Casimir bounds for Cr₁₄ as a closed ladder of 7 rungs with crossed diagonals

All 14 sites are Cr³⁺ (s = 3/2). H = Σ J Sᵢ·Sⱼ over 35 bonds (model values, cm⁻¹):
J = 10 on 1–9, 1–14, 2–8, 2–10, 3–9, 3–11, 4–10, 4–12, 5–11, 5–13, 6–12, 6–14, 7–8, 7–13
J = 8 on 1–8, 2–9, 3–10, 4–11, 5–12, 6–13, 7–14
J = 6 on 1–2, 1–7, 2–3, 3–4, 4–5, 5–6, 6–7, 8–9, 8–14, 9–10, 10–11, 11–12, 12–13, 13–14
Bound E₀, the lowest of its 2.7×10⁸ energies, by splitting H into solvable pieces.

Bounds, including those in the coupled state's steps, are rounded outwards (lower ones down, upper ones up). Gaps, the slack and its shares come from the printed numbers.

If H is a sum of pieces, E₀ is at least the sum of their lowest eigenvalues. S(A) sums the spins on the sites A, so S(A)² = Σ s(s+1) + 2Σ Sᵢ·Sⱼ. Two such spins of sizes a and b, coupled to c (written a ⊗ b → c), have S(A)·S(B) = [c(c+1) − a(a+1) − b(b+1)]/2. Images are under the 28 symmetries generated by (2 7)(3 6)(4 5)(9 14)(10 13)(11 12), (1 2 3 4 5 6 7)(8 9 10 11 12 13 14) and (1 8)(2 9)(3 10)(4 11)(5 12)(6 13)(7 14).

Minimizing each bond, E₀ ≥ −14×6×(3/2)×(3/2 + 1) − 7×8×(3/2)×(3/2 + 1) − 14×10×(3/2)×(3/2 + 1) = −1050. That would need S₁·S(2,7,8,9,14) = −5×3.75 = −18.75, below its minimum −12.75.

A star is a site with some of its neighbours. A linear program shares the couplings among stars:
  S₁·S(2,7,9,14) ≥ −(3/2)×(6 + 1) = −10.5 [14 images]
  2 S₁·S(2,8,9,14) ≥ −2×(3/2)×(6 + 1) = −21 [28 images]
Pairs in several pieces get their full J: 2×2 + 2×1 = 6 on 1–2; 4×2 = 8 on 1–8; 4×2 + 2×1 = 10 on 1–9 (and pairs equivalent by symmetry). So E₀ ≥ −14×10.5 − 28×21 = −735. No weights do better: ⟨Sᵢ·Sⱼ⟩ = −2.25 on 1–2, 1–8; −3 on 1–9 (and images) obeys all such inequalities at this energy. But it makes S(1,2,8,9)² = 15 + 2×(−4×2.25 − 2×3) = −15, below its minimum 0.

Adding triangles and tetrahedra:
  S₁·S(2,9,14) ≥ −(3/2)×(9/2 + 1) = −8.25 [28 images]
  2 S(1,2,8,9)² ≥ 0 [7 images]
  S₁·S(9,14) ≥ −(3/2)×(3 + 1) = −6 [14 images]
Pairs in several pieces get their full J: 4 + 2×1 = 6 on 1–2; 2×4 = 8 on 1–8; 4 + 6×1 = 10 on 1–9 (and pairs equivalent by symmetry). Subtract the squares' s(s+1) terms, 56×3.75 = 210. So E₀ ≥ −28×8.25 − 14×6 − 210 = −525. Bicliques such as S(1,8)·S(2,7,9,14) gain nothing.

S(A)², S(B)² and S(A)·S(B) commute, so mixed pieces are solvable too, bonded or not:
  −(2/5) S₁·S(2,3,4,8,10) + (1/10) S(2,3,4,8,10)² is least at 3/2 ⊗ 5/2 → 4: −(2/5)×(15/4) + (1/10)×(35/4) = −5/8 [28 images]
  −(1/4) S₁·S(2,3,8,10,11) + (3/40) S(2,3,8,10,11)² is least at 3/2 ⊗ 5/2 → 4: −(1/4)×(15/4) + (3/40)×(35/4) = −9/32 [28 images]
  −(1/5) S(1,2,5)·S(3,4,7) + (1/10) S(1,2,5)² + (1/10) S(3,4,7)² is least at 1/2 ⊗ 1/2 → 1: −(1/5)×(1/4) + (1/10)×(3/4) + (1/10)×(3/4) = 1/10 [14 images]
  −(1/5) S(1,4,12)·S(3,7,13) + (1/10) S(1,4,12)² + (1/10) S(3,7,13)² is least at 1/2 ⊗ 1/2 → 1: −(1/5)×(1/4) + (1/10)×(3/4) + (1/10)×(3/4) = 1/10 [14 images]
  (69/20) S(1,8)·S(2,7,9,14) + (14/5) S(1,8)² + (17/20) S(2,7,9,14)² is least at 3 ⊗ 6 → 3: (69/20)×(−21) + (14/5)×12 + (17/20)×42 = −63/20 [7 images]
  −(3/20) S(1,9)·S(4,10,11) + (1/8) S(1,9)² + (1/40) S(4,10,11)² is least at 2 ⊗ 9/2 → 13/2: −(3/20)×9 + (1/8)×6 + (1/40)×(99/4) = 3/160 [28 images]
Pairs in several pieces get their full J: 2×69/20 + 6×1/5 + 4×3/20 + 2×1/20 − 2×3/20 − 6×1/5 − 2×1/4 − 2×2/5 = 6 on 1–2; 17/10 + 4×1/5 + 2×3/20 − 2×3/20 − 6×1/5 − 2×1/4 − 2×2/5 = 0 on 1–3; 6×1/5 + 2×3/20 − 2×3/20 − 2×1/5 − 2×2/5 = 0 on 1–4; 28/5 + 2×17/10 + 4×1/5 + 4×3/20 + 4×1/20 − 4×1/4 − 4×2/5 = 8 on 1–8; 2×69/20 + 2×1/4 + 8×1/5 + 6×3/20 + 2×1/20 = 10 on 1–9; 17/10 + 2×1/5 + 4×3/20 − 4×3/20 − 4×1/5 − 2×1/4 − 2×2/5 = 0 on 1–10; 4×1/5 − 2×3/20 − 2×1/4 = 0 on 1–11 (and pairs equivalent by symmetry). Subtract the squares' s(s+1) terms, (567/5)×(15/4) = 1701/4. So E₀ ≥ −28×5/8 − 28×9/32 + 14×1/10 + 14×1/10 − 7×63/20 + 28×3/160 − 1701/4 = −9387/20.

Any state's mean energy bounds E₀ from above. A collinear state with 2, 4, 6, 7, 9, 11, 13 down frustrates 1–8, 1–14, 2–9, 3–10, 4–11, 5–12, 6–7, 6–13, 7–13, 8–14 and gives −12×22.5 − 18 − 12×13.5 + 2×13.5 + 6×18 + 2×22.5 = −270. In a coupled state Sᵢ acts as gᵢS(A) (projection theorem), with g = 1 at first. Joining A to B adds the energy K times the product S(A)·S(B), where K = Σ J gᵢgⱼ over the bonds between them:
  Align S(1,8) to 3: g = 1/2, inner bonds 8×2.25 = 18.
  Align S(2,9) to 3: g = 1/2, inner bonds 8×2.25 = 18.
  Align S(3,10) to 3: g = 1/2, inner bonds 8×2.25 = 18.
  Align S(4,11) to 3: g = 1/2, inner bonds 8×2.25 = 18.
  Align S(6,13) to 3: g = 1/2, inner bonds 8×2.25 = 18.
  Align S(7,14) to 3: g = 1/2, inner bonds 8×2.25 = 18.
  S(6,13) with S₁₂, 3 ⊗ 3/2 → 3/2: product (3.75 − 12 − 3.75)/2 = −6, K = 10×(1/2) + 6×(1/2) = 8, energy −48; g scales by (12 − 6)/3.75 = 8/5 and −3/5.
  S(6,12,13) with S(7,14), 3/2 ⊗ 3 → 3/2: product (3.75 − 3.75 − 12)/2 = −6, K = 2×6×(1/2)×(4/5) + 2×10×(1/2)×(4/5) = 12.8, energy −76.8; g scales by (3.75 − 6)/3.75 = −3/5 and 8/5.
  S(1,8) with S(6,7,12,13,14), 3 ⊗ 3/2 → 3/2: product (3.75 − 12 − 3.75)/2 = −6, K = 2×6×(1/2)×(4/5) + 2×10×(1/2)×(4/5) = 12.8, energy −76.8; g scales by (12 − 6)/3.75 = 8/5 and −3/5.
  S(1,6,7,8,12,13,14) with S(2,9), 3/2 ⊗ 3 → 3/2: product (3.75 − 3.75 − 12)/2 = −6, K = 2×6×(1/2)×(4/5) + 2×10×(1/2)×(4/5) = 12.8, energy −76.8; g scales by (3.75 − 6)/3.75 = −3/5 and 8/5.
  S(1,2,6,7,8,9,12,13,14) with S(3,10), 3/2 ⊗ 3 → 3/2: product (3.75 − 3.75 − 12)/2 = −6, K = 2×6×(1/2)×(4/5) + 2×10×(1/2)×(4/5) = 12.8, energy −76.8; g scales by (3.75 − 6)/3.75 = −3/5 and 8/5.
  S(1,2,3,6…10,12,13,14) with S₅, 3/2 ⊗ 3/2 → 3: product (12 − 3.75 − 3.75)/2 = 2.25, K = 6×(324/3125) + 8×(−243/3125) + 10×(324/3125) = 1.0368, energy 2.3328; g scales by 1/2 and 1/2.
  S(1,2,3,5…10,12,13,14) with S(4,11), 3 ⊗ 3 → 0: product (0 − 12 − 12)/2 = −12, K = 2×6×(2/5)×(1/2) + 2×10×(2/5)×(1/2) + 6×(1/2)×(1/2) + 10×(1/2)×(1/2) + 10×(−243/6250)×(1/2) + 6×(−243/6250)×(1/2) = 10.08896, energy < −121.067.
So E₀ ≤ 6×18 − 48 − 4×76.8 + 2.3328 − 121.067 < −365.93, with S = 0.

method | certified E₀ | relative gap to −412.12
35 bonds | ≥ −1050.00 | 155%
+ 364 stars | ≥ −735.00 | 78%
+ 35 triangles and tetrahedra | ≥ −525.00 | 27%
+ 84 bicliques | ≥ −525.00 | 27%
119 pieces as above | ≥ −469.35 | 14%
best mixed pieces found on pairs, ≤ 6 connected sites, stars or bicliques (0.1 s) | ≥ −465.44 | 13%
SDP, ⟨O†O⟩ ≥ 0 for O linear in the spins (7 moments, <0.1 s) | ≥ −546.82 | 33%
SDP, O quadratic (194 moments, 0.3 s) | ≥ −418.18 | 1.5%
collinear | ≤ −270.00 | 34%
coupled | ≤ −365.93 | 11%
matrix-product state (80 multiplets kept, S = 0, 3 s) | ≤ −412.12 | 0

Uncertified ⟨Sᵢ·Sⱼ⟩, averaged over images, in the matrix-product state (coupled state in brackets): −1.99 (−2.11) on 1–2, 2.05 (1.90) on 1–8, −2.57 (−2.11) on 1–9. The last split's slack, −412.12 + 469.35 = 57.23, divides among its pieces by how far their means in that state (from unrounded correlations) exceed their minima:
piece | mean | minimum | share with images
−0.2 S(1,2,5)·S(3,4,7) + 0.1 S(1,2,5)² + 0.1 S(3,4,7)² | 1.04 | 0.1 | 23%
−0.4 S₁·S(2,3,4,8,10) + 0.1 S(2,3,4,8,10)² | −0.24 | −0.625 | 19%
−0.2 S(1,4,12)·S(3,7,13) + 0.1 S(1,4,12)² + 0.1 S(3,7,13)² | 0.87 | 0.1 | 19%
3.45 S(1,8)·S(2,7,9,14) + 2.8 S(1,8)² + 0.85 S(2,7,9,14)² | −1.95 | −3.15 | 15%
−0.15 S(1,9)·S(4,10,11) + 0.125 S(1,9)² + 0.025 S(4,10,11)² | 0.31 | 3/160 | 14%
−0.25 S₁·S(2,3,8,10,11) + 0.075 S(2,3,8,10,11)² | −0.07 | −9/32 | 10%